Two-electron density-matrix bounds for HSNCO with its C–N–S–H dihedral at 120°, (10e, 8o)

The model geometry is planar Cs, with these bond lengths in Å: C–O 1.17; C–N 1.21; N–S 1.67; S–H 1.35. Angles: O–C–N 180°, S–N–C 142°, H–S–N 95°. Dihedral: H–S–N–C 180°. From there the two halves turn rigidly about N–S, until the dihedral C–N–S–H is 120°. H is the Coulomb Hamiltonian of 10 electrons in the 8 natural orbitals of a singlet CASSCF/def2-SVP solution, with 14 inner orbitals kept full. This finite model is defined by its integrals in double precision, and its lower bounds say nothing about the continuum.

Orbitals (main atomic weights):
1: π(C–O, C–N); C 2p 40%, O 2p 39%
2: π(C–O, C–N); C 2p 35%, O 2p 27%, N 2p 25%
3: σ(N–S); N 2p 40%, S 3p 34%
4: nonbonding; N 2p 49%, O 2p 47%
5: nonbonding; N 2p 50%, O 2p 44%
6: π*(C–O, C–N); C 2p 56%, O 2p 19%
7: π*(C–O, C–N); C 2p 56%, N 2p 22%
8: σ*(N–S); S 3p 48%, N 2p 27%

The determinant Φ with occupations |22222000⟩ lies at −564.9981 hartree. E is H's lowest singlet eigenvalue, in millihartree (mEh) from there, and −E will be called the correlation energy. How closely does each positivity condition bound E, and what does it forbid?

Energy bounds are rounded outwards (lower ones down, upper ones up). The gaps and percentages that follow come from the printed numbers, and are rounded down where marked ≥.

⟨H⟩ is linear in the one- and two-electron density matrices (the moments), so its minimum under conditions that every state obeys is a lower bound, here certified in interval arithmetic. The minimizing moments are called the optimum. With annihilators a, occupations n = a†a and their total N, ⟨B†B⟩ ≥ 0 for any linear combination B of monomials aa (D), a†a† (Q) or a†a (G). For aaa (T1) or a†aa (T2), the three-electron terms cancel in ⟨B†B + BB†⟩ ≥ 0. The moments are spin-invariant, and obey the sum rules ⟨X(N − 10)⟩ = ⟨XS_z⟩ = 0 for X = 1 or a†a. So the 10 electrons form 15 singlet and 30 triplet pairs, and the 6 holes 6 and 9. The 1,108 distinct moments fill blocks of these sizes.
operators | size
D, Q, spin 0 | 36
D, Q, spin 1 | 28
G, spin 0 | 64
G, spin 1 | 64
T1, spin 1/2 | 168
T1, spin 3/2 | 56
T2, spin 1/2 | 512
T2, spin 3/2 | 224

H couples Φ by V = 204 mEh to a function with occupations |22211110⟩ that lies Δ = 1217 above it, so those two alone reach about Δ/2 − √(V² + Δ²/4) = −33. Full CI (1,176 singlet functions) gives a state Ψ with the leading weights |22222000⟩ 0.931, |22211110⟩ 0.017, |22220200⟩ 0.0084, |22202020⟩ 0.0075, |22022002⟩ 0.0054, |11222110⟩ 0.0046 and occupations 1.982, 1.981, 1.979, 1.958, 1.956, 0.063, 0.060, 0.021. Ψ proves E ≤ −110.064 and is numerically exact, so a lower bound's gap to that is its own slack. Among cheaper upper bounds, CISD (136 functions) gives −98.7, CISDT (466 functions) gives −106.7 and CISDTQ (901 functions) gives −109.77.

In the ladder, Pauli caps each spin orbital at one electron. An eigenvalue is the least value of a condition's mean square over B with coefficients of norm 1, and the last column has those below −10⁻⁵ of the next two conditions, at each optimum.
conditions | E ≥ | gap | gap over −E | seconds | eigenvalues
D | −10000 | 9889.936 | 8986% | 0.6 | Q −4.0, G −20
D+Pauli | −7201 | 7090.936 | 6443% | 0.5 | Q −1.0, G −7.0
DQ | −608 | 497.936 | 452% | 0.6 | G −1.3, T1 −0.40
DG | −143.5 | 33.436 | 30% | 0.9 | Q −0.053, T1 −0.045
DQG | −119.54 | 9.476 | 8.6% | 0.9 | T1 −0.0051, T2 −0.011
DQG+T1 | −115.98 | 5.916 | 5.4% | 2.4 | T2 −0.0064
DQG+T2 | −110.435 | 0.371 | 0.34% | 18 | –
DQG+T1+T2 | −110.435 | 0.371 | 0.34% | 21 | –

D alone lets orbital 3 [σ(N–S)] hold 3.56 electrons, and Pauli closes 28% of the D gap.

The D+Pauli optimum violates Q, for example on orbital 4 [nonbonding]. For B = a†₄↑a†₄↓, B†B = (1−n₄↑)(1−n₄↓) = 1 − n₄↑ − n₄↓ + n₄↑n₄↓ has the mean 0.009 in Ψ, but −0.845 in that optimum. In all, Q closes 93% of the D+Pauli gap. Imposing this inequality alone gains next to nothing.

The DQ optimum violates G, for example on orbitals 1 [π(C–O, C–N)], 7 [π*(C–O, C–N)] and 8 [σ*(N–S)]. Take B₁ = a†₇↑a₈↓ and B₂ = a†₁↑a₈↓.
rounded mean of | Ψ | DQ
B₁†B₁ = (1−n₇↑)n₈↓ = n₈↓ − n₇↑n₈↓ | 0.009 | 0.034
B₂†B₂ = (1−n₁↑)n₈↓ = n₈↓ − n₁↑n₈↓ | 0.000 | 0.022
B₁†B₂ = −n₈↓a†₁↑a₇↑ | 0.000 | 0.175
In the last column the cross term's size exceeds the Cauchy–Schwarz limit √(0.034×0.022) = 0.027. For B = B₁ − B₂, ⟨B†B⟩ = 0.034 + 0.022 − 2×0.175 = −0.294, against 0.009 in Ψ. In all, G closes 98% of the DQ gap. Imposing this 2×2 block alone gives E ≥ −603, or 1.0% of the gain from G. All of G on these 3 orbitals gives E ≥ −596, or 2.5% of that gain.

The DG optimum violates Q, for example on orbitals 2 [π(C–O, C–N)], 5 [nonbonding] and 6 [π*(C–O, C–N)]. Take B₁ = a†₆↑a†₆↓, B₂ = a†₅↑a†₅↓ and B₃ = a†₂↑a†₂↓.
rounded mean of | Ψ | DG
B₁†B₁ = (1−n₆↑)(1−n₆↓) = 1 − n₆↑ − n₆↓ + n₆↑n₆↓ | 0.953 | 0.948
B₂†B₂ = (1−n₅↑)(1−n₅↓) = 1 − n₅↑ − n₅↓ + n₅↑n₅↓ | 0.010 | 0.012
B₃†B₃ = (1−n₂↑)(1−n₂↓) = 1 − n₂↑ − n₂↓ + n₂↑n₂↓ | 0.004 | 0.011
B₁†B₂ = a₆↓a₆↑a†₅↑a†₅↓ = a†₅↑a†₅↓a₆↓a₆↑ | −0.091 | −0.125
B₁†B₃ = a₆↓a₆↑a†₂↑a†₂↓ = a†₂↑a†₂↓a₆↓a₆↑ | −0.053 | −0.102
B₂†B₃ = a₅↓a₅↑a†₂↑a†₂↓ = a†₂↑a†₂↓a₅↓a₅↑ | 0.005 | −0.008
For B = B₁ + 3B₂ + 3B₃, the last column gives ⟨B†B⟩ = 0.948 + 9×0.012 + 9×0.011 − 6×0.125 − 6×0.102 − 18×0.008 = −0.351, against 0.305 in Ψ. In all, Q closes 72% of the DG gap. Imposing this 3×3 block alone gives E ≥ −142.9, or 2.5% of the gain from Q. All of Q on these 3 orbitals gives E ≥ −142.7, or 3.3% of that gain.

The DQG optimum violates T1, for example on orbitals 3 [σ(N–S)], 4 [nonbonding] and 8 [σ*(N–S)]. For B = a₈↑a₄↓a₃↑ (braces are anticommutators), {B†, B} = n₃↑n₄↓n₈↑ + (1−n₃↑)(1−n₄↓)(1−n₈↑) = 1 − n₃↑ − n₄↓ − n₈↑ + n₃↑n₄↓ + n₃↑n₈↑ + n₄↓n₈↑ has the mean 0.0013 in Ψ, but −0.0010 in that optimum. In all, T1 closes 38% of the DQG gap. Imposing this inequality alone gives E ≥ −119.52, or 0.6% of the gain from T1. All of T1 on these 3 orbitals gives E ≥ −119.49, or 1.4% of that gain.

The DQG optimum violates T2, for example on orbitals 3 [σ(N–S)], 7 [π*(C–O, C–N)] and 8 [σ*(N–S)]. For B = a†₇↓a₈↑a₃↑, {B†, B} = n₃↑(1−n₇↓)n₈↑ + (1−n₃↑)n₇↓(1−n₈↑) = n₇↓ − n₃↑n₇↓ + n₃↑n₈↑ − n₇↓n₈↑ has the mean 0.001 in Ψ, but −0.002 in that optimum. In all, T2 closes 96% of the DQG gap. Imposing this inequality alone gives E ≥ −119.44, or 1.1% of the gain from T2. All of T2 on these 3 orbitals gives E ≥ −119.38, or 1.8% of that gain.

The DQG+T1 optimum violates T2, for example on orbitals 1, 2 [π(C–O, C–N)], 4, 5 [nonbonding] and 6, 7 [π*(C–O, C–N)]. Take B₁ = a†₅↓a₆↑a₄↑, B₂ = a†₂↓a₆↑a₁↑ and B₃ = a†₆↓a₇↑a₆↑.
rounded mean of | Ψ | DQG+T1
{B₁†, B₁} = n₄↑(1−n₅↓)n₆↑ + (1−n₄↑)n₅↓(1−n₆↑) = n₅↓ − n₄↑n₅↓ + n₄↑n₆↑ − n₅↓n₆↑ | 0.01921 | 0.02188
{B₂†, B₂} = n₁↑(1−n₂↓)n₆↑ + (1−n₁↑)n₂↓(1−n₆↑) | 0.00824 | 0.00999
{B₃†, B₃} = n₆↑(1−n₆↓)n₇↑ + (1−n₆↑)n₆↓(1−n₇↑) | 0.01261 | 0.00891
{B₁†, B₂} = [n₆↑ + (1−n₆↑)]a†₂↓a†₄↑a₅↓a₁↑ = a†₂↓a†₄↑a₅↓a₁↑ | −0.00029 | 0.00092
{B₁†, B₃} = −[n₆↑ + (1−n₆↑)]a†₄↑a†₆↓a₇↑a₅↓ = −a†₄↑a†₆↓a₇↑a₅↓ | 0.01244 | 0.01300
{B₂†, B₃} = −[n₆↑ + (1−n₆↑)]a†₁↑a†₆↓a₇↑a₂↓ = −a†₁↑a†₆↓a₇↑a₂↓ | 0.00425 | 0.00441
For B = 3B₁ + 2B₂ − 5B₃, the last column gives ⟨B†B + BB†⟩ = 9×0.02188 + 4×0.00999 + 25×0.00891 + 12×0.00092 − 30×0.01300 − 20×0.00441 = −0.00753, against 0.05942 in Ψ. In all, T2 closes 94% of the DQG+T1 gap. Imposing this 3×3 block alone gains next to nothing. All of T2 on these 6 orbitals gives E ≥ −114.85, or 20% of the gain from T2.

The optima's moments, here and above, are uncertified. In this selection, n with no arrow counts both spins, and S is an orbital's spin.
rounded mean of | Ψ | DQG+T1+T2 | DQG+T1 | DQG | DQ
n₁ | 1.982 | 1.982 | 1.978 | 1.978 | 1.727
n₂ | 1.981 | 1.981 | 1.978 | 1.977 | 1.714
n₃ | 1.979 | 1.979 | 1.978 | 1.976 | 1.831
n₄ | 1.958 | 1.958 | 1.953 | 1.953 | 1.450
n₅ | 1.956 | 1.956 | 1.951 | 1.951 | 1.443
n₆ | 0.063 | 0.063 | 0.069 | 0.069 | 0.591
n₇ | 0.060 | 0.061 | 0.067 | 0.068 | 0.571
n₈ | 0.021 | 0.021 | 0.026 | 0.029 | 0.673
a†₆↑a†₆↓a₅↓a₅↑ | −0.091 | −0.091 | −0.100 | −0.100 | −0.285
a†₇↑a†₇↓a₄↓a₄↑ | −0.086 | −0.086 | −0.095 | −0.095 | −0.279
a†₈↑a†₈↓a₃↓a₃↑ | −0.076 | −0.076 | −0.078 | −0.082 | −0.093
S₄·S₇ | −0.015 | −0.015 | −0.015 | −0.016 | 0.012
S₅·S₆ | −0.015 | −0.015 | −0.015 | −0.016 | 0.010

So −110.435 ≤ E ≤ −110.064. CISD provably holds at least 98.7/119.54 ≥ 82.5% of the correlation energy by DQG, and 98.7/110.435 ≥ 89.3% by DQG+T1+T2.